Random isotopes in a harmonic four-dimensional hypercubic lattice: the zero-point energy

Atoms of mass 1 on the infinite four-dimensional hypercubic lattice have one displacement x each. A site has 8 neighbours. A bond costs ½K(x_i − x_j)², with K = 1. Independently, with probability 1/2, each atom has its mass multiplied by 2.
Bound the quantum ground-state energy per atom, e, with ħ = 1.

Bounds and ranges, including those in percent, are rounded outwards (lower ends down, upper ends up). Gaps and other percentages come from the printed bounds.

Let ξ = 1 or 1/2 be the factor on an atom's inverse mass, so that ξ_k = ⟨ξᵏ⟩ = 3/4, 5/8, 9/16, 17/32, 33/64. With D the force-constant matrix in mass-weighted coordinates, e = ½ tr √D per atom. This is 1.388655 to 1.388855 if every ξ = 1, and 0.981927 to 0.982069 if every ξ = 1/2. It is jointly concave in the ξ's and, as a trace norm, jointly convex in their square roots. By Jensen's inequality, the uniform crystal with ξ = 3/4 gives e ≤ 1.20279, and that with ξ = 0.7285 ≤ ⟨√ξ⟩² gives e ≥ 1.18524. The latter is also the energy of two pure domains, up to rounding, and in that form e ≥ 1/2 × 1.388655 + 1/2 × 0.981927 ≥ 1.18529.

At most μ₀ = 1 mode per atom can have ω > 0. The moments μ_k = tr Dᵏ per atom are sums over closed walks on the atoms. Staying has the weight 8/m, and stepping along a bond −K/m. Using one atom j times brings a factor ξ_j:
μ₁ = 8ξ₁ = 6
μ₂ = 64ξ₂ + 8ξ₁² = 89/2
μ₃ = 512ξ₃ + 192ξ₁ξ₂ = 378
μ₄ = 4096ξ₄ + 2048ξ₁ξ₃ + 1032ξ₂² + 112ξ₁²ξ₂ + 48ξ₁⁴ = 55963/16
μ₅ = 32768ξ₅ + 20480ξ₁ξ₄ + 20800ξ₂ξ₃ + 2240ξ₁²ξ₃ + 2240ξ₁ξ₂² + 1920ξ₁³ξ₂ = 136959/4

Now 2e sums ω over the modes, and μ_k sums ω²ᵏ. By Hölder's inequality, e ≤ ½√(μ₀μ₁) ≤ 1.2248 and e ≥ ½√(μ₁³/μ₂) ≥ 1.1015. Polynomials that are nonnegative for ω ≥ 0 and have no odd power beyond ω, summed over the modes, do better:
(ω − 2)²(ω − 3)²(ω² + 10ω + 31) = ω⁶ − 32ω⁴ + 583ω² − 1500ω + 1116 ≥ 0, so 3000e ≤ 1116μ₀ + 583μ₁ − 32μ₂ + μ₃, or e ≤ 1.1894.
ω(ω − 2)²(ω − 3)²(31ω³ + 310ω² + 1111ω + 1500) = 31ω⁸ − 842ω⁶ + 8623ω⁴ − 50004ω² + 54000ω ≥ 0, so 108000e ≥ 50004μ₁ − 8623μ₂ + 842μ₃ − 31μ₄, or e ≥ 1.1680.

Such polynomials with n double roots need the moments up to μ_2n, and the best roots are Gauss nodes. The moments are exact, from an expansion in the fluctuations of ξ with the listed number of terms.
n | μ_2n/μ_(2n−1) | terms | e ≥ | e ≤ | gap/upper bound | seconds from n − 1 to n
2 | 9.25 | 474 | 1.1720 | 1.1891 | 1.4% | 0.003
3 | 10.2 | 5416 | 1.1822 | 1.1866 | 0.37% | 0.01
4 | 10.8 | 58374 | 1.18450 | 1.18604 | 0.13% | 0.1
5 | 11.2 | 615730 | 1.18525 | 1.18589 | 0.054% | 1
The moments haven't caught up with the lower bound from uniform crystals, and 1.18529 ≤ e ≤ 1.18589.

The random mixture lies at most 0.051% above two pure domains. At other probabilities, with n = 4 or the domains for the lower bound:
probability | μ₁ | μ₂ | e ≥ | e ≤ | excess over domains
0.1 | 7.6 | 66.42 | 1.34798 (domains) | 1.34847 | at most 0.037%
0.25 | 7 | 58.125 | 1.28697 (domains) | 1.28763 | at most 0.052%
0.75 | 5 | 31.125 | 1.08360 (domains) | 1.08425 | at most 0.060%
0.9 | 4.4 | 23.22 | 1.02259 (domains) | 1.02307 | at most 0.046%